Counting pairs by their shells: a lower bound on the ground-state energy of Tl⁵²⁺

In Tl⁵²⁺, 29 electrons move around a fixed nucleus of charge Z = 81. In atomic units their nonrelativistic Hamiltonian is H = Σ h_i + Σ 1/r_ij, with h = −½∇² − Z/r and the second sum over the 406 pairs. We bound the ground-state energy E in the continuum, by reducing H to a function of how many electrons are in each hydrogenic shell. Working is shown rounded, but the final bounds have been verified in exact and interval arithmetic. Bounds on E are rounded outwards, and the windows between them come from the printed numbers. Some other working uses unrounded values, so its last digits may not match, and a number printed as zero may only be small.

The shells K, L, M, N, O, … of h have n = 1, 2, 3, 4, 5, …, levels −3280.5/n², and room for 2n² electrons. An electron in the continuum has h ≥ 0, so it does no better than one in a high shell. Without any repulsion the lowest occupation is K²L⁸M¹⁸N, with the energy −3280.5(2 + 8/4 + 18/9 + 1/16) = −19888. From above, the hydrogenic state 1s² 2s² 2p⁶ 3s² 3p⁶ 3d¹⁰ 4s ²S adds a repulsion of 3185. Its orbitals do better with the separate charges 80.6 for 1s, 78.7 for 2s, 76.9 for 2p, 74.6 for 3s, 71.2 for 3p, 66.8 for 3d and 69.7 for 4s, made orthogonal in order of n, and give E ≤ −16906.

A constant repulsion for each type of pair
Name a pair's type A by its two shells, and let Π_A project on the antisymmetric pair states of that type. Let r_A be the largest eigenvalue of r₁₂ within A, and c_AB the norm of its block between A and B. If a state has parts a and b of those types, then with any positive weights y, 2|a||b| ≤ (y_B/y_A)|a|² + (y_A/y_B)|b|². So on any chosen set of types, the matrix of r₁₂ is at most Σ d_A Π_A, with d_A = r_A + Σ c_AB y_B/y_A summed over the other chosen types. Bazley's inequality says that 1/r₁₂ is at least the inverse of that matrix. So 1/r₁₂ ≥ Σ Π_A/d_A, and pairs of the other types keep no repulsion. Then E is at least the lowest energy of any occupation of the shells. Electrons beyond the shells of those types do best to fill the next shells in order, so we consider only occupations in which they do. Each type that we add raises the d of the others.

We quote r and c for Z = 1, rounded up, so that a pair's repulsion is Z/d. Roughly, r² is the sum of the two shells' mean square radii, and the root mean square radius of an s orbital is n√((5n² + 1)/2), or 1.73 for K, 6.48 for L, 14.4 for M, 25.5 for N and 39.7 for O. If only one occupation mattered, with p_A pairs of type A, the best y_A would be proportional to √p_A/d_A. For each try we optimize the weights against all occupations, to two digits and between 0.000001 and 1.

To choose which types to try at each step, we take the four lowest occupations, less any that lie above the lowest by more than 3% of the window between our two bounds. We rank the types that keep no repulsion in them by their total number of pairs divided by √(n⁴ + n′⁴), a rough measure of r for the shells n and n′. We try adding each of the top three, and the top two together, as far as there are that many. We stop when nothing is left to try, or when every try gains under 0.6% of the window (1.2% if it adds two types).

Start
Take the types within the shells up to M.
type | r | c to the types above | y
KK | 2.19 | – | 0.36
KL | 6.27 | 0.64 | 0.75
LL | 9.71 | 0.25, 0.88 | 0.49
KM | 13.62 | 0.27, 1.82, 0.41 | 0.57
LM | 16.81 | 0.16, 0.42, 2.49, 0.71 | 0.99
MM | 23.32 | 0.05, 0.16, 1.26, 0.40, 2.76 | 0.76
The lowest occupation is K²L⁸M¹⁸N, at −19888 + 81(1/4.84 + 16/9.25 + 28/18.70 + 36/18.30 + 144/20.95 + 153/28.21) = −18454. Next come K²L⁸M¹⁷N² at −18384 and K²L⁸M¹⁶N³ at −18310. In K²L⁸M¹⁸N the couplings cost most for LM, whose d is 16.81 + (0.16·0.36 + 0.42·0.75 + 2.49·0.49 + 0.71·0.57 + 2.76·0.76)/0.99 = 20.95.

Step 1
In K²L⁸M¹⁸N, the pairs that keep no repulsion are 2 KN, 8 LN and 18 MN.

When both of a type's shells are full, each of its pair states is occupied exactly once, so the mean eigenvalue of r₁₂ can replace the largest. That follows from keeping the block of r₁₂ as a matrix and using the convexity of 1/x. The means are 5.55 for KL, 7.72 for LL, 11.62 for KM, 12.74 for LM and 16.51 for MM.

Some couplings are forbidden by the Pauli principle. In K²L⁸M¹⁸N, a pair of type LM can't become MM. A pair's set of types may depend on the other electrons' shells, since those commute with everything that acts on the pair. So we can leave out any type for which they leave no room, and its coupling with it. An outer type then pays nothing for its coupling to a full inner shell, so the weights should fall steeply outwards, until an occupation with an inner hole comes down level with the lowest.
try | r | lowest occupations, within 3 | gain
add KN | 24.07 | K²L⁸M¹⁸N | 0
add LN | 26.99 | K²L⁸M¹⁸N | 0
add MN | 33.43 | K²L⁸M¹⁸N | 1
add LN and MN | 26.99 and 33.43 | K²L⁸M¹⁸N | 1
use the means | – | K²L⁸M¹⁷N² | 101
drop the forbidden couplings | – | K²L⁸M¹⁷N² and K²L⁷M¹⁸N² | 479
So we drop the forbidden couplings. The weights become 1 for KK, 0.008 for KL, 0.000011 for LL, 0.0012 for KM, 0.0000048 for LM and 0.000001 for MM. The lowest occupation is K²L⁸M¹⁷N², at −19729 + 81(1/2.19 + 16/6.54 + 28/10.80 + 34/13.62 + 136/17.39 + 136/23.32) = −17975. Next come K²L⁷M¹⁸N² at −17975 and K²L⁸M¹⁸N at −17971. In K²L⁸M¹⁷N² the couplings cost most for LL, whose d is 9.71 + (2.49·0.0000048)/0.000011 = 10.80.

Step 2
In K²L⁸M¹⁷N², the pairs that keep no repulsion are 4 KN, 16 LN, 34 MN and 1 NN.
try | r | lowest occupations, within 3 | gain
add KN | 24.07 | K²L⁸M¹⁷N² and K²L⁷M¹⁸N² | 1
add LN | 26.99 | K²L⁸M¹⁷N² and K²L⁷M¹⁸N² | 6
add MN | 33.43 | K²L⁸M¹⁷N², K²L⁸M¹⁸N and K²L⁷M¹⁸N² | 23
add LN and MN | 26.99 and 33.43 | K²L⁸M¹⁷N² and K²L⁷M¹⁸N² | 29
use the means | – | K²L⁷M¹⁷N³ and K²L⁸M¹⁷N² | 69
So we use the means. The weights become 1 for KK, 0.0071 for KL, 0.00001 for LL, 0.0012 for KM, 0.0000037 for LM and 0.000001 for MM. The lowest occupation is K²L⁷M¹⁷N³, at −19113 + 81(1/2.19 + 14/6.58 + 21/10.63 + 34/24.39 + 119/24.29 + 136/33.53) = −17906. Next come K²L⁸M¹⁷N² at −17906 and K²L⁸M¹⁶N³ at −17855. In K²L⁷M¹⁷N³ the couplings cost most for LM, whose d is 16.81 + (2.49·0.00001 + 2.76·0.000001)/0.0000037 = 24.29.

Step 3
In K²L⁷M¹⁷N³, the pairs that keep no repulsion are 6 KN, 21 LN, 51 MN and 3 NN.
try | r | lowest occupations, within 3 | gain
add KN | 24.07 | K²L⁸M¹⁷N² and K²L⁷M¹⁷N³ | 1
add LN | 26.99 | K²L⁸M¹⁷N² and K²L⁷M¹⁷N³ | 5
add MN | 33.43 | K²L⁸M¹⁷N² and K²L⁷M¹⁷N³ | 24
add LN and MN | 26.99 and 33.43 | K²L⁸M¹⁷N² and K²L⁷M¹⁷N³ | 29
Going by the gain for each type added, we add MN. Of the chosen types, it couples most to MM (c = 5.37) and LM (c = 1.65). The weights become 1 for KK, 0.016 for KL, 0.000052 for LL, 0.0028 for KM, 0.000019 for LM, 0.0000046 for MM and 0.000001 for MN. The lowest occupation is K²L⁸M¹⁷N², at −19729 + 81(1/2.19 + 16/5.87 + 28/8.64 + 34/13.62 + 136/17.57 + 136/24.49 + 34/58.13) = −17882. Next come K²L⁷M¹⁷N³ at −17882 and K²L⁷M¹⁸N² at −17846.

Step 4
In K²L⁸M¹⁷N², the pairs that keep no repulsion are 4 KN, 16 LN and 1 NN.
try | r | lowest occupations, within 3 | gain
add KN | 24.07 | K²L⁸M¹⁷N² and K²L⁷M¹⁷N³ | 1
add LN | 26.99 | K²L⁸M¹⁷N² and K²L⁷M¹⁷N³ | 5
add NN | 42.95 | K²L⁸M¹⁷N² and K²L⁷M¹⁷N³ | −1
add KN and LN | 24.07 and 26.99 | K²L⁸M¹⁷N² and K²L⁷M¹⁷N³ | 5
A negative gain comes only from our limits on the weights, since a new type with y → 0 would cost nothing. The gain is small, so we stop.

The proof
These are the types that we have chosen.
type | r | c to the types above | y
KK | 2.19 | – | 1
KL | 6.27 | 0.64 | 0.016
LL | 9.71 | 0.25, 0.88 | 0.000052
KM | 13.62 | 0.27, 1.82, 0.41 | 0.0028
LM | 16.81 | 0.16, 0.42, 2.49, 0.71 | 0.000019
MM | 23.32 | 0.05, 0.16, 1.26, 0.40, 2.76 | 0.0000046
MN | 33.43 | 0.05, 0.12, 0.78, 0.21, 1.65, 5.37 | 0.000001
There are finitely many occupations to compare, and K²L⁸M¹⁷N² is the lowest of them all. So −17882 ≤ E ≤ −16906, a window of 976.

Where the repulsion went
The hydrogenic state's repulsion is 3185. Replacing ⟨1/r₁₂⟩ by 1/⟨r₁₂⟩ in each of its pair states leaves 2595. Using one distance for each type leaves 2556. Paying for the couplings, and leaving types out, leaves 2469. The occupation K²L⁸M¹⁷N² then lies another 463 below K²L⁸M¹⁸N.

A second case, with the same method and notation
In Po⁵⁴⁺, 30 electrons move around a fixed nucleus of charge Z = 84. In atomic units their nonrelativistic Hamiltonian is H = Σ h_i + Σ 1/r_ij, with h = −½∇² − Z/r and the second sum over the 435 pairs. We bound the ground-state energy E in the continuum, by reducing H to a function of how many electrons are in each hydrogenic shell.

The shells K, L, M, N, O, … of h have n = 1, 2, 3, 4, 5, …, levels −3528/n², and room for 2n² electrons. Without any repulsion the lowest occupation is K²L⁸M¹⁸N², with the energy −3528(2 + 8/4 + 18/9 + 2/16) = −21609. From above, the hydrogenic state 1s² 2s² 2p⁶ 3s² 3p⁶ 3d¹⁰ 4s² ¹S adds a repulsion of 3419. Its orbitals do better with the separate charges 83.6 for 1s, 81.8 for 2s, 79.9 for 2p, 78.2 for 3s, 74.1 for 3p, 69.7 for 3d and 72.8 for 4s, made orthogonal in order of n, and give E ≤ −18403.

We quote r and c for Z = 1, rounded up, so that a pair's repulsion is Z/d. Roughly, r² is the sum of the two shells' mean square radii, and the root mean square radius of an s orbital is n√((5n² + 1)/2), or 1.73 for K, 6.48 for L, 14.4 for M, 25.5 for N and 39.7 for O.

Start
Take the types within the shells up to M.
type | r | c to the types above | y
KK | 2.19 | – | 0.36
KL | 6.27 | 0.64 | 0.75
LL | 9.71 | 0.25, 0.88 | 0.49
KM | 13.62 | 0.27, 1.82, 0.41 | 0.57
LM | 16.81 | 0.16, 0.42, 2.49, 0.71 | 0.99
MM | 23.32 | 0.05, 0.16, 1.26, 0.40, 2.76 | 0.76
The lowest occupation is K²L⁸M¹⁸N², at −21609 + 84(1/4.84 + 16/9.25 + 28/18.70 + 36/18.30 + 144/20.95 + 153/28.21) = −20122. Next come K²L⁸M¹⁷N³ at −20043 and K²L⁸M¹⁶N⁴ at −19960. In K²L⁸M¹⁸N² the couplings cost most for LM, whose d is 16.81 + (0.16·0.36 + 0.42·0.75 + 2.49·0.49 + 0.71·0.57 + 2.76·0.76)/0.99 = 20.95.

Step 1
In K²L⁸M¹⁸N², the pairs that keep no repulsion are 4 KN, 16 LN, 36 MN and 1 NN.

When both of a type's shells are full, each of its pair states is occupied exactly once, so the mean eigenvalue of r₁₂ can replace the largest. The means are 5.55 for KL, 7.72 for LL, 11.62 for KM, 12.74 for LM and 16.51 for MM.

Some couplings are forbidden by the Pauli principle. In K²L⁸M¹⁸N², a pair of type LM can't become MM.
try | r | lowest occupations, within 3 | gain
add KN | 24.07 | K²L⁸M¹⁸N² | 0
add LN | 26.99 | K²L⁸M¹⁸N² | 1
add MN | 33.43 | K²L⁸M¹⁸N² | 14
add LN and MN | 26.99 and 33.43 | K²L⁸M¹⁸N² | 15
use the means | – | K²L⁸M¹⁷N³ | 110
drop the forbidden couplings | – | K²L⁸M¹⁸N², K²L⁸M¹⁷N³ and K²L⁷M¹⁸N³ | 501
So we drop the forbidden couplings. The weights become 1 for KK, 0.17 for KL, 0.03 for LL, 0.044 for KM, 0.0084 for LM and 0.002 for MM. The lowest occupation is K²L⁸M¹⁸N², at −21609 + 84(1/2.19 + 16/6.27 + 28/9.71 + 36/13.62 + 144/16.81 + 153/23.32) = −19621. Next come K²L⁸M¹⁷N³ at −19621 and K²L⁷M¹⁸N³ at −19621.

Step 2
In K²L⁸M¹⁸N², the pairs that keep no repulsion are 4 KN, 16 LN, 36 MN and 1 NN.
try | r | lowest occupations, within 3 | gain
add KN | 24.07 | K²L⁸M¹⁷N³, K²L⁷M¹⁸N³ and K²L⁸M¹⁸N² | 7
add LN | 26.99 | K²L⁸M¹⁷N³ and K²L⁷M¹⁸N³ | 21
add MN | 33.43 | K²L⁸M¹⁸N², K²L⁸M¹⁷N³ and K²L⁷M¹⁸N³ | 54
add LN and MN | 26.99 and 33.43 | K²L⁸M¹⁷N³ and K²L⁷M¹⁸N³ | 69
use the means | – | K²L⁸M¹⁷N³ and K²L⁷M¹⁷N⁴ | 79
So we use the means. The weights become 1 for KK, 0.0078 for KL, 0.000012 for LL, 0.0013 for KM, 0.0000041 for LM and 0.000001 for MM. The lowest occupation is K²L⁸M¹⁷N³, at −21438 + 84(1/2.19 + 16/5.85 + 28/8.57 + 34/13.62 + 136/17.48 + 136/23.32) = −19542. Next come K²L⁷M¹⁷N⁴ at −19542 and K²L⁷M¹⁸N³ at −19505. In K²L⁸M¹⁷N³ the couplings cost most for LL, whose d is 7.72 + (2.49·0.0000041)/0.000012 = 8.57.

Step 3
In K²L⁸M¹⁷N³, the pairs that keep no repulsion are 6 KN, 24 LN, 51 MN and 3 NN.
try | r | lowest occupations, within 3 | gain
add KN | 24.07 | K²L⁸M¹⁷N³ and K²L⁷M¹⁷N⁴ | 2
add LN | 26.99 | K²L⁸M¹⁷N³ and K²L⁷M¹⁷N⁴ | 15
add MN | 33.43 | K²L⁷M¹⁷N⁴ and K²L⁸M¹⁷N³ | 49
add LN and MN | 26.99 and 33.43 | K²L⁸M¹⁷N³ and K²L⁷M¹⁷N⁴ | 64
Going by the gain for each type added, we add MN. Of the chosen types, it couples most to MM (c = 5.37) and LM (c = 1.65). The weights become 1 for KK, 0.014 for KL, 0.000042 for LL, 0.0022 for KM, 0.000013 for LM, 0.0000032 for MM and 0.000001 for MN. The lowest occupation is K²L⁷M¹⁷N⁴, at −20776 + 84(1/2.20 + 14/6.56 + 21/10.50 + 34/25.21 + 119/25.66 + 136/36.21 + 68/72.06) = −19493. Next come K²L⁸M¹⁷N³ at −19493 and K²L⁷M¹⁸N³ at −19466.

Step 4
In K²L⁷M¹⁷N⁴, the pairs that keep no repulsion are 8 KN, 28 LN and 6 NN.
try | r | lowest occupations, within 3 | gain
add KN | 24.07 | K²L⁸M¹⁷N³ and K²L⁷M¹⁷N⁴ | 3
add LN | 26.99 | K²L⁸M¹⁷N³ and K²L⁷M¹⁷N⁴ | 14
add NN | 42.95 | K²L⁸M¹⁷N³ and K²L⁷M¹⁷N⁴ | 0
add KN and LN | 24.07 and 26.99 | K²L⁸M¹⁷N³ and K²L⁷M¹⁷N⁴ | 17
Going by the gain for each type added, we add LN. Of the chosen types, it couples most to LM (c = 3.80) and MN (c = 2.25). The weights become 1 for KK, 0.014 for KL, 0.000041 for LL, 0.0023 for KM, 0.000014 for LM, 0.0000033 for MM, 0.0000018 for LN and 0.000001 for MN. The lowest occupation is K²L⁸M¹⁷N³, at −21438 + 84(1/2.19 + 16/5.85 + 28/8.64 + 34/13.62 + 136/18.07 + 136/24.95 + 24/57.80 + 51/51.15) = −19478. Next come K²L⁷M¹⁷N⁴ at −19478 and K²L⁷M¹⁸N³ at −19453.

Step 5
In K²L⁸M¹⁷N³, the pairs that keep no repulsion are 6 KN and 3 NN.
try | r | lowest occupations, within 3 | gain
add KN | 24.07 | K²L⁸M¹⁷N³ and K²L⁷M¹⁷N⁴ | 3
add NN | 42.95 | K²L⁸M¹⁷N³ and K²L⁷M¹⁷N⁴ | 0
add KN and NN | 24.07 and 42.95 | K²L⁸M¹⁷N³ and K²L⁷M¹⁷N⁴ | 3
The gain is small, so we stop.

The proof
These are the types that we have chosen.
type | r | c to the types above | y
KK | 2.19 | – | 1
KL | 6.27 | 0.64 | 0.014
LL | 9.71 | 0.25, 0.88 | 0.000041
KM | 13.62 | 0.27, 1.82, 0.41 | 0.0023
LM | 16.81 | 0.16, 0.42, 2.49, 0.71 | 0.000014
MM | 23.32 | 0.05, 0.16, 1.26, 0.40, 2.76 | 0.0000033
LN | 26.99 | 0.10, 0.24, 1.05, 0.44, 3.80, 1.84 | 0.0000018
MN | 33.43 | 0.05, 0.12, 0.78, 0.21, 1.65, 5.37, 2.25 | 0.000001
There are finitely many occupations to compare, and K²L⁸M¹⁷N³ is the lowest of them all. So −19479 ≤ E ≤ −18403, a window of 1076.

Where the repulsion went
The hydrogenic state's repulsion is 3419. Replacing ⟨1/r₁₂⟩ by 1/⟨r₁₂⟩ in each of its pair states leaves 2784. Using one distance for each type leaves 2729. Paying for the couplings, and leaving types out, leaves 2599. The occupation K²L⁸M¹⁷N³ then lies another 468 below K²L⁸M¹⁸N².

A third case, with the same method and notation
In Tl⁵⁰⁺, 31 electrons move around a fixed nucleus of charge Z = 81. In atomic units their nonrelativistic Hamiltonian is H = Σ h_i + Σ 1/r_ij, with h = −½∇² − Z/r and the second sum over the 465 pairs. We bound the ground-state energy E in the continuum, by reducing H to a function of how many electrons are in each hydrogenic shell.

The shells K, L, M, N, O, … of h have n = 1, 2, 3, 4, 5, …, levels −3280.5/n², and room for 2n² electrons. Without any repulsion the lowest occupation is K²L⁸M¹⁸N³, with the energy −3280.5(2 + 8/4 + 18/9 + 3/16) = −20298. From above, the hydrogenic state 1s² 2s² 2p⁶ 3s² 3p⁶ 3d¹⁰ 4s² 4p ²P° adds a repulsion of 3417. Its orbitals do better with the separate charges 80.6 for 1s, 78.7 for 2s, 76.9 for 2p, 75.2 for 3s, 71.3 for 3p, 66.6 for 3d, 69.6 for 4s and 66.3 for 4p, made orthogonal in order of n, and give E ≤ −17108.

Start
Take the types within the shells up to M.
type | r | c to the types above | y
KK | 2.19 | – | 0.36
KL | 6.27 | 0.64 | 0.75
LL | 9.71 | 0.25, 0.88 | 0.49
KM | 13.62 | 0.27, 1.82, 0.41 | 0.57
LM | 16.81 | 0.16, 0.42, 2.49, 0.71 | 0.99
MM | 23.32 | 0.05, 0.16, 1.26, 0.40, 2.76 | 0.76
The lowest occupation is K²L⁸M¹⁸N³, at −20298 + 81(1/4.84 + 16/9.25 + 28/18.70 + 36/18.30 + 144/20.95 + 153/28.21) = −18865. Next come K²L⁸M¹⁷N⁴ at −18794 and K²L⁸M¹⁶N⁵ at −18720. In K²L⁸M¹⁸N³ the couplings cost most for LM, whose d is 16.81 + (0.16·0.36 + 0.42·0.75 + 2.49·0.49 + 0.71·0.57 + 2.76·0.76)/0.99 = 20.95.

Step 1
In K²L⁸M¹⁸N³, the pairs that keep no repulsion are 6 KN, 24 LN, 54 MN and 3 NN.

When both of a type's shells are full, each of its pair states is occupied exactly once, so the mean eigenvalue of r₁₂ can replace the largest. The means are 5.55 for KL, 7.72 for LL, 11.62 for KM, 12.74 for LM and 16.51 for MM.

Some couplings are forbidden by the Pauli principle. In K²L⁸M¹⁸N³, a pair of type LM can't become MM.
try | r | lowest occupations, within 3 | gain
add KN | 24.07 | K²L⁸M¹⁸N³ | 1
add LN | 26.99 | K²L⁸M¹⁸N³ | 6
add MN | 33.43 | K²L⁸M¹⁸N³ | 34
add LN and MN | 26.99 and 33.43 | K²L⁸M¹⁸N³ | 39
use the means | – | K²L⁸M¹⁷N⁴ | 101
drop the forbidden couplings | – | K²L⁸M¹⁷N⁴ and K²L⁷M¹⁸N⁴ | 479
So we drop the forbidden couplings. The weights become 1 for KK, 0.008 for KL, 0.000011 for LL, 0.0012 for KM, 0.0000048 for LM and 0.000001 for MM. The lowest occupation is K²L⁸M¹⁷N⁴, at −20139 + 81(1/2.19 + 16/6.54 + 28/10.80 + 34/13.62 + 136/17.39 + 136/23.32) = −18385. Next come K²L⁷M¹⁸N⁴ at −18385 and K²L⁸M¹⁸N³ at −18381. In K²L⁸M¹⁷N⁴ the couplings cost most for LL, whose d is 9.71 + (2.49·0.0000048)/0.000011 = 10.80.

Step 2
In K²L⁸M¹⁷N⁴, the pairs that keep no repulsion are 8 KN, 32 LN, 68 MN and 6 NN.
try | r | lowest occupations, within 3 | gain
add KN | 24.07 | K²L⁸M¹⁷N⁴ and K²L⁷M¹⁸N⁴ | 5
add LN | 26.99 | K²L⁸M¹⁷N⁴ and K²L⁷M¹⁸N⁴ | 28
add MN | 33.43 | K²L⁸M¹⁷N⁴ and K²L⁷M¹⁸N⁴ | 75
add LN and MN | 26.99 and 33.43 | K²L⁸M¹⁷N⁴ and K²L⁷M¹⁸N⁴ | 101
use the means | – | K²L⁷M¹⁷N⁵ and K²L⁸M¹⁷N⁴ | 69
Going by the gain for each type added, we add MN. Of the chosen types, it couples most to MM (c = 5.37) and LM (c = 1.65). The weights become 1 for KK, 0.014 for KL, 0.000034 for LL, 0.0023 for KM, 0.000013 for LM, 0.0000027 for MM and 0.000001 for MN. The lowest occupation is K²L⁸M¹⁷N⁴, at −20139 + 81(1/2.19 + 16/6.57 + 28/10.69 + 34/13.62 + 136/17.51 + 136/25.31 + 68/47.93) = −18311. Next come K²L⁷M¹⁸N⁴ at −18310 and K²L⁸M¹⁸N³ at −18298.

Step 3
In K²L⁸M¹⁷N⁴, the pairs that keep no repulsion are 8 KN, 32 LN and 6 NN.
try | r | lowest occupations, within 3 | gain
add KN | 24.07 | K²L⁸M¹⁷N⁴ and K²L⁷M¹⁸N⁴ | 5
add LN | 26.99 | K²L⁸M¹⁷N⁴ and K²L⁷M¹⁸N⁴ | 27
add NN | 42.95 | K²L⁸M¹⁷N⁴ and K²L⁷M¹⁸N⁴ | 3
add KN and LN | 24.07 and 26.99 | K²L⁸M¹⁷N⁴ and K²L⁷M¹⁸N⁴ | 32
use the means | – | K²L⁸M¹⁷N⁴ and K²L⁷M¹⁷N⁵ | 69
So we use the means. The weights become 1 for KK, 0.012 for KL, 0.000029 for LL, 0.002 for KM, 0.00001 for LM, 0.0000026 for MM and 0.000001 for MN. The lowest occupation is K²L⁸M¹⁷N⁴, at −20139 + 81(1/2.19 + 16/5.85 + 28/8.61 + 34/13.62 + 136/17.69 + 136/25.39 + 68/47.39) = −18242. Next come K²L⁷M¹⁷N⁵ at −18241 and K²L⁷M¹⁸N⁴ at −18198. In K²L⁸M¹⁷N⁴ the couplings cost most for MN, whose d is 33.43 + (5.37·0.0000026)/0.000001 = 47.39.

Step 4
In K²L⁸M¹⁷N⁴, the pairs that keep no repulsion are 8 KN, 32 LN and 6 NN.
try | r | lowest occupations, within 3 | gain
add KN | 24.07 | K²L⁸M¹⁷N⁴ and K²L⁷M¹⁷N⁵ | 5
add LN | 26.99 | K²L⁸M¹⁷N⁴ and K²L⁷M¹⁷N⁵ | 25
add NN | 42.95 | K²L⁸M¹⁷N⁴ and K²L⁷M¹⁷N⁵ | 2
add KN and LN | 24.07 and 26.99 | K²L⁸M¹⁷N⁴ and K²L⁷M¹⁷N⁵ | 30
Going by the gain for each type added, we add LN. Of the chosen types, it couples most to LM (c = 3.80) and MN (c = 2.25). The weights become 1 for KK, 0.012 for KL, 0.000027 for LL, 0.0021 for KM, 0.00001 for LM, 0.0000026 for MM, 0.0000017 for LN and 0.000001 for MN. The lowest occupation is K²L⁸M¹⁷N⁴, at −20139 + 81(1/2.19 + 16/5.87 + 28/8.74 + 34/13.62 + 136/18.34 + 136/25.39 + 32/50.67 + 68/47.39) = −18217. Next come K²L⁷M¹⁷N⁵ at −18217 and K²L⁸M¹⁷N³O at −18185.

Step 5
In K²L⁸M¹⁷N⁴, the pairs that keep no repulsion are 8 KN and 6 NN.
try | r | lowest occupations, within 3 | gain
add KN | 24.07 | K²L⁸M¹⁷N⁴ and K²L⁷M¹⁷N⁵ | 5
add NN | 42.95 | K²L⁸M¹⁷N⁴ and K²L⁷M¹⁷N⁵ | 1
add MO | 46.49 | K²L⁷M¹⁷N⁵ and K²L⁸M¹⁷N⁴ | −1
add KN and NN | 24.07 and 42.95 | K²L⁸M¹⁷N⁴ and K²L⁷M¹⁷N⁵ | 6
A negative gain comes only from our limits on the weights, since a new type with y → 0 would cost nothing. The gain is small, so we stop.

The proof
These are the types that we have chosen.
type | r | c to the types above | y
KK | 2.19 | – | 1
KL | 6.27 | 0.64 | 0.012
LL | 9.71 | 0.25, 0.88 | 0.000027
KM | 13.62 | 0.27, 1.82, 0.41 | 0.0021
LM | 16.81 | 0.16, 0.42, 2.49, 0.71 | 0.00001
MM | 23.32 | 0.05, 0.16, 1.26, 0.40, 2.76 | 0.0000026
LN | 26.99 | 0.10, 0.24, 1.05, 0.44, 3.80, 1.84 | 0.0000017
MN | 33.43 | 0.05, 0.12, 0.78, 0.21, 1.65, 5.37, 2.25 | 0.000001
There are finitely many occupations to compare, and K²L⁸M¹⁷N⁴ is the lowest of them all. So −18218 ≤ E ≤ −17108, a window of 1110.

Where the repulsion went
The hydrogenic state's repulsion is 3417. Replacing ⟨1/r₁₂⟩ by 1/⟨r₁₂⟩ in each of its pair states leaves 2781. Using one distance for each type leaves 2710. Paying for the couplings, and leaving types out, leaves 2544. The occupation K²L⁸M¹⁷N⁴ then lies another 462 below K²L⁸M¹⁸N³.

A fourth case, with the same method and notation
In Tl⁴⁵⁺, 36 electrons move around a fixed nucleus of charge Z = 81. In atomic units their nonrelativistic Hamiltonian is H = Σ h_i + Σ 1/r_ij, with h = −½∇² − Z/r and the second sum over the 630 pairs. We bound the ground-state energy E in the continuum, by reducing H to a function of how many electrons are in each hydrogenic shell.

The shells K, L, M, N, O, … of h have n = 1, 2, 3, 4, 5, …, levels −3280.5/n², and room for 2n² electrons. Without any repulsion the lowest occupation is K²L⁸M¹⁸N⁸, with the energy −3280.5(2 + 8/4 + 18/9 + 8/16) = −21323. From above, the hydrogenic state 1s² 2s² 2p⁶ 3s² 3p⁶ 3d¹⁰ 4s² 4p⁶ ¹S adds a repulsion of 4062. Its orbitals do better with the separate charges 80.5 for 1s, 78.7 for 2s, 76.9 for 2p, 75 for 3s, 72.2 for 3p, 66.3 for 3d, 69.1 for 4s and 65.7 for 4p, made orthogonal in order of n, and give E ≤ −17566.

Start
Take the types that occur in K²L⁸M¹⁸N⁸.
type | r | c to the types above | y
KK | 2.19 | – | 0.38
KL | 6.27 | 0.64 | 0.81
LL | 9.71 | 0.25, 0.88 | 0.5
KM | 13.62 | 0.27, 1.82, 0.41 | 0.57
LM | 16.81 | 0.16, 0.42, 2.49, 0.71 | 1
MM | 23.32 | 0.05, 0.16, 1.26, 0.40, 2.76 | 0.7
KN | 24.07 | 0.17, 0.77, 0.20, 3.78, 0.36, 0.16 | 0.16
LN | 26.99 | 0.10, 0.24, 1.05, 0.44, 3.80, 1.84, 0.73 | 0.29
MN | 33.43 | 0.05, 0.12, 0.78, 0.21, 1.65, 5.37, 0.30, 2.25 | 0.46
NN | 42.95 | 0.02, 0.05, 0.26, 0.11, 0.64, 3.13, 0.25, 1.17, 5.63 | 0.092
The lowest occupation is K²L⁸M¹⁸N⁸, at −21323 + 81(1/5.01 + 16/9.36 + 28/19.98 + 36/19.95 + 144/22.77 + 153/33.44 + 16/47.74 + 64/52.35 + 144/49.20 + 28/108.61) = −19642. Next come K²L⁸M¹⁸N⁷O at −19619 and K²L⁸M¹⁸N⁶O² at −19595. In K²L⁸M¹⁸N⁸ the couplings cost most for LM, whose d is 16.81 + (0.16·0.38 + 0.42·0.81 + 2.49·0.5 + 0.71·0.57 + 2.76·0.7 + 0.36·0.16 + 3.80·0.29 + 1.65·0.46 + 0.64·0.092)/1 = 22.77.

Step 1
In K²L⁸M¹⁸N⁷O, the pairs that keep no repulsion are 2 KO, 8 LO, 18 MO and 7 NO.

When both of a type's shells are full, each of its pair states is occupied exactly once, so the mean eigenvalue of r₁₂ can replace the largest. The means are 5.55 for KL, 7.72 for LL, 11.62 for KM, 12.74 for LM and 16.51 for MM.

Some couplings are forbidden by the Pauli principle. In K²L⁸M¹⁸N⁸, a pair of type NN can't become MN.
try | r | lowest occupations, within 4 | gain
add LO | 40.34 | K²L⁸M¹⁸N⁸ | 0
add MO | 46.49 | K²L⁸M¹⁸N⁸ | 0
add NO | 56.08 | K²L⁸M¹⁸N⁸ | 0
add LO and MO | 40.34 and 46.49 | K²L⁸M¹⁸N⁸ | 0
use the means | – | K²L⁸M¹⁷N⁹ | 148
drop the forbidden couplings | – | K²L⁸M¹⁷N⁹, K²L⁷M¹⁷N¹⁰ and K²L⁷M¹⁸N⁹ | 613
So we drop the forbidden couplings. The weights become 1 for KK, 0.021 for KL, 0.000077 for LL, 0.0032 for KM, 0.000028 for LM, 0.0000063 for MM, 0.001 for KN, 0.0000099 for LN, 0.000004 for MN and 0.000001 for NN. The lowest occupation is K²L⁸M¹⁷N⁹, at −21164 + 81(1/2.19 + 16/6.58 + 28/10.79 + 34/14.80 + 136/19.03 + 136/27.23 + 18/36.17 + 72/38.76 + 153/43.30 + 36/65.47) = −19029. Next come K²L⁷M¹⁷N¹⁰ at −19029 and K²L⁷M¹⁸N⁹ at −19027. In K²L⁸M¹⁷N⁹ the couplings cost most for MN, whose d is 33.43 + (5.37·0.0000063 + 5.63·0.000001)/0.000004 = 43.30.

Step 2
In K²L⁸M¹⁷N⁸O, the pairs that keep no repulsion are 2 KO, 8 LO, 17 MO and 8 NO.
try | r | lowest occupations, within 4 | gain
add LO | 40.34 | K²L⁸M¹⁷N⁹, K²L⁷M¹⁷N¹⁰ and K²L⁷M¹⁸N⁹ | −1
add MO | 46.49 | K²L⁸M¹⁷N⁹, K²L⁷M¹⁷N¹⁰ and K²L⁷M¹⁸N⁹ | −1
add NO | 56.08 | K²L⁸M¹⁷N⁹ and K²L⁷M¹⁷N¹⁰ | −1
add LO and MO | 40.34 and 46.49 | K²L⁸M¹⁷N⁹, K²L⁷M¹⁷N¹⁰ and K²L⁷M¹⁸N⁹ | −1
use the means | – | K²L⁸M¹⁷N⁹ and K²L⁷M¹⁷N¹⁰ | 56
A negative gain comes only from our limits on the weights, since a new type with y → 0 would cost nothing. So we use the means. The weights become 1 for KK, 0.017 for KL, 0.000054 for LL, 0.0031 for KM, 0.00002 for LM, 0.0000062 for MM, 0.001 for KN, 0.0000071 for LN, 0.000004 for MN and 0.000001 for NN. The lowest occupation is K²L⁸M¹⁷N⁹, at −21164 + 81(1/2.19 + 16/5.93 + 28/8.84 + 34/14.84 + 136/19.38 + 136/27.29 + 18/35.79 + 72/39.13 + 153/43.16 + 36/65.47) = −18972. Next come K²L⁷M¹⁷N¹⁰ at −18972 and K²L⁸M¹⁷N⁸O at −18962. In K²L⁸M¹⁷N⁹ the couplings cost most for LM, whose d is 16.81 + (2.76·0.0000062 + 3.80·0.0000071 + 1.65·0.000004 + 0.64·0.000001)/0.00002 = 19.38.

Step 3
In K²L⁸M¹⁷N⁸O, the pairs that keep no repulsion are 2 KO, 8 LO, 17 MO and 8 NO.
try | r | lowest occupations, within 4 | gain
add LO | 40.34 | K²L⁷M¹⁷N¹⁰ and K²L⁸M¹⁷N⁹ | −1
add MO | 46.49 | K²L⁸M¹⁷N⁹ and K²L⁷M¹⁷N¹⁰ | −1
add NO | 56.08 | K²L⁸M¹⁷N⁹ and K²L⁷M¹⁷N¹⁰ | −1
add LO and MO | 40.34 and 46.49 | K²L⁸M¹⁷N⁹ and K²L⁷M¹⁷N¹⁰ | −1
Nothing here helps, so we stop.

The proof
These are the types that we have chosen.
type | r | c to the types above | y
KK | 2.19 | – | 1
KL | 6.27 | 0.64 | 0.017
LL | 9.71 | 0.25, 0.88 | 0.000054
KM | 13.62 | 0.27, 1.82, 0.41 | 0.0031
LM | 16.81 | 0.16, 0.42, 2.49, 0.71 | 0.00002
MM | 23.32 | 0.05, 0.16, 1.26, 0.40, 2.76 | 0.0000062
KN | 24.07 | 0.17, 0.77, 0.20, 3.78, 0.36, 0.16 | 0.001
LN | 26.99 | 0.10, 0.24, 1.05, 0.44, 3.80, 1.84, 0.73 | 0.0000071
MN | 33.43 | 0.05, 0.12, 0.78, 0.21, 1.65, 5.37, 0.30, 2.25 | 0.000004
NN | 42.95 | 0.02, 0.05, 0.26, 0.11, 0.64, 3.13, 0.25, 1.17, 5.63 | 0.000001
There are finitely many occupations to compare, and K²L⁸M¹⁷N⁹ is the lowest of them all. So −18973 ≤ E ≤ −17566, a window of 1407.

Where the repulsion went
The hydrogenic state's repulsion is 4062. Replacing ⟨1/r₁₂⟩ by 1/⟨r₁₂⟩ in each of its pair states leaves 3297. Using one distance for each type leaves 3129. Paying for the couplings leaves 2829. The occupation K²L⁸M¹⁷N⁹ then lies another 478 below K²L⁸M¹⁸N⁸.